Dicke model of 20 qubits with a direct dipole coupling

N = 20 qubits with Pauli matrices X, Y, Z couple to an untruncated mode through q = a + a† and y = ΣXᵢ/√N. In units of a's quantum,
H = a†a + 0.75ΣZᵢ + 0.2qy + 0.1y².
Enclose the ground energy E over all spin sectors, and ⟨q²⟩.

Bounds and percentage ranges are rounded outwards (lower ends down, upper ends up). Gaps and percentage errors come from the printed numbers.

With |A|² = A†A, a†a = |a − a†|²/4 + q²/4 − 1/2, so the commuting coordinates x = (q, y) have the potential xᵀKx/4, with K = [1, 0.4; 0.4, 0.4]. The qubits' splitting is Δ = 1.5. If their total spin were an oscillator (Holstein–Primakoff), the squared frequencies would be the eigenvalues of diag(1, 1.5)(K + diag(0, 1.5)), so z² − 3.85z + 2.61 = 0 and z ≈ 0.878, 2.97. The unrounded roots estimate E as (Σ√z − 2.5)/2 − 15 ≈ −14.919483. A product state with ⟨X⟩ = 0, and each mode in its best Gaussian state, gives E ≤ −14.900000. Ritz's method on 1701 permutation-symmetric states about it gives E ≤ −14.919343, a gain of C ≈ 0.0193.

From below, subtract |A|²/4 for one operator A on each mode and each qubit, as if the ground state were a Gaussian in x.
For a: A = (a − a†) + 0.982q + 0.15y. Its commutator leaves (0.982 − 1)/2 = −0.009.
For a qubit: A = −icY + 1.219(X − y/√20) + (0.184q + 1.364y)/√20. Its own X has the weight 1.219 + (1.364 − 1.219)/20 = 1.22625, so c = 1.5/1.22625 ≈ 1.22324159 makes the commutator supply 0.75Z. In the sum over the group, Σ(X − y/√N)² = N − y² and its cross terms cancel, so the group costs 20(c² + 1.219²)/4 ≤ 14.911405.
Let W's rows be the linear forms in x that end each A. What is left of K is
K + diag(0, 1.219²) − WᵀW = [0.00182, 0.001724; 0.001724, 0.002965].
That is positive semidefinite, with the nonzero pivots 0.0018, 0.0013, so E ≥ −0.009 − 14.911405 = −14.920405.

With more digits, and with parts of W left out:
restriction | lower bound | gap/C | time
no x in the mode's A (adiabatic) | −15.406 | 25 | 20 ms
W diagonal | −15.112 | 10 | 10 ms
no q in the qubits' A | −14.943 | 1.2 | 10 ms
no y in the mode's A | −14.9274 | 0.42 | 20 ms
no restriction | −14.919354 | 5.7e-4 | 30 ms
The oscillator estimate is too low by 0.66% to 0.73% of C.

Re-optimized squares give H + 0.002q² ≥ −14.91728 and H − 0.002q² ≥ −14.921436. Subtracting E ≤ −14.919343 and dividing shows 1.0315 ≤ ⟨q²⟩ ≤ 1.0465 in the ground state, where a's vacuum has 1.

With one thing changed, and C taken afresh in each row:
change | product state's energy (⟨X⟩ = 0) | oscillator estimate | E | gap/C
mode–qubit couplings × 0.25 | −14.9000000 | −14.9067305 | [−14.9065046, −14.9065023] | 3.5e-4
× 0.5 | −14.9000000 | −14.9092298 | [−14.9090233, −14.9090198] | 3.9e-4
× 0.75 | −14.9000000 | −14.9134511 | [−14.9132762, −14.9132710] | 3.9e-4
× 1.5 | −14.900000 | −14.937585 | [−14.937580, −14.937548] | 8.5e-4
× 2 | −14.90000 | −14.96552 | [−14.96568, −14.96557] | 0.0017
each N × 4 | −59.9000000 | −59.9194833 | [−59.9194516, −59.9194485] | 1.6e-4
each N × 20 | −299.9000000 | −299.9194833 | [−299.9194806, −299.9194763] | 2.2e-4